Bounds on the spread of a 14σ hole in GeSe

GeSe has a bond of 2.16 Å, with z pointing from Ge to Se. Ĥ is the Coulomb Hamiltonian of 10 electrons (56 more are frozen) in 8 orbitals: 13σ² 14σ² 15σ² 7π⁴ of Hartree–Fock (RHF) in cc-pVTZ, and the 3 virtual combinations closest to the STO-3G space. Its rounded integrals define a finite-basis problem, not the continuum one. Energies are in eV, with totals counted from E(RHF) = −4475.335 Eh. The Fock levels are 13σ −24.05 (77% on Se), 14σ −15.77 (64% on Ge), 15σ −10.02 (55% on Ge), 7π −9.61 (80% on Se), 8π 2.15 (80% on Ge) and 16σ 8.98 (59% on Ge). Percentages are uncertified weights of orbitals on atoms and, below, of vectors in excitations i → a of the RHF determinant (only the largest are listed).

ψ is the lowest of 328 ¹A₁ states (in C₂v). An electron is suddenly removed from 14σ. Bound the probability F(t) that the ion is left less than t above ψ, from k Lanczos steps on the normalized hole state. Their diagonal and off-diagonal elements a_k and b_k are fixed by its first 2k energy moments (ψ comes from an untimed, verified diagonalization). Bounds are rounded outwards. Widths are taken from the printed bounds; other table entries, intermediate steps and diagnostics use unrounded values.

The 14σ spin orbital has occupation 0.9876, and its hole spreads over 616 ²A₁ states with mean a₁ = 15.948, against Koopmans' 15.77. The variance, b₁² = 4.013², is 28% 13σ 7π → 8π, 21% 15σ 7π → 8π and 16% 15σ² → 16σ. By Cantelli, F(8) ≤ 4.013²/(4.013² + 7.948²) ≈ 0.204 and F(32) ≥ 16.052²/(4.013² + 16.052²) ≈ 0.941.

With a₂ = 30.091 and b₂ = 11.598, the orthonormal polynomials at t = 20 are p₁ = 4.052/4.013 = 1.0097 and p₂ = (−10.091×1.0097 − 4.013)/11.598 = −1.2245. So a line at 20 can hold at most 1/(1 + 1.0097² + 1.2245²) ≈ 0.285. It does so when the Lanczos matrix is extended to 3×3 with the diagonal element 20 − 11.598×1.0097/(−1.2245) ≈ 29.6, which gives the rounded weights 0.7033 at 13.9, 0.2842 at 20 and 0.0125 at 41.8. By the Chebyshev–Markov–Stieltjes inequalities, its weight below t, without and with that line, encloses the true one: F(20) is in [0.703, 0.988]. No gap is needed.

The chain goes on with (a, b) = (34.2, 12.8), (47.8, 20.0), …, and 32 steps take 5 ms. The table bounds F(t), and its last row the most that any cell of a fine partition of the energy axis can hold:
t | k = 1 | k = 2 | k = 4 | k = 8 | k = 16 | k = 32
8 | [0, 0.204] | [0, 0.061] | [0, 0.009] | [0, 0.002] | [0, 0.001] | [0, 0.001]
12 | [0, 0.509] | [0, 0.296] | [0, 0.153] | [0, 0.117] | [0.004, 0.028] | [0.005, 0.006]
14 | [0, 0.810] | [0, 0.745] | [0, 0.739] | [0.024, 0.659] | [0.177, 0.535] | [0.368, 0.369]
16 | [0, 1] | [0.089, 0.974] | [0.321, 0.906] | [0.375, 0.879] | [0.438, 0.850] | [0.653, 0.654]
18 | [0.207, 1] | [0.490, 0.983] | [0.581, 0.962] | [0.654, 0.932] | [0.777, 0.890] | [0.875, 0.876]
20 | [0.504, 1] | [0.703, 0.988] | [0.717, 0.985] | [0.773, 0.970] | [0.840, 0.922] | [0.875, 0.879]
24 | [0.800, 1] | [0.852, 0.996] | [0.894, 0.991] | [0.917, 0.987] | [0.947, 0.984] | [0.976, 0.982]
32 | [0.941, 1] | [0.941, 1] | [0.969, 0.997] | [0.977, 0.994] | [0.981, 0.990] | [0.982, 0.989]
any one line | ≤ 1 | ≤ 0.96 | ≤ 0.81 | ≤ 0.69 | ≤ 0.48 | ≤ 0.37

Diagonalization (uncertified) finds the main lines 0.36 at 13.26 (50% 15σ 7π → 8π), 0.28 at 15.06 (62% 15σ 7π → 8π), 0.22 at 16.94 (35% 15σ 7π → 8π) and 0.081 at 22.35 (61% 15σ² → 16σ). At k = 16, the moments prove that no state of the ion holds half of the 14σ hole, so the orbital picture fails for it.

For each hole, the same bounds on F at a window's two ends bound the weight in it:
hole | occupation | a₁ | b₁ | k | heaviest Ritz line | window | weight in it
13σ | 0.998 | 24.32 | 4.13 | 32 | 0.534 at 23.97 | 22 to 26 | [0.491, 0.671]
14σ | 0.988 | 15.95 | 4.01 | 32 | 0.363 at 13.26 | 11 to 15 | [0.362, 0.368]
15σ | 0.983 | 10.31 | 3.52 | 32 | 0.952 at 9.65 | 8 to 12 | [0.952, 0.953]
7π | 0.976 | 10.15 | 2.93 | 32 | 0.951 at 9.57 | 8 to 12 | [0.950, 0.951]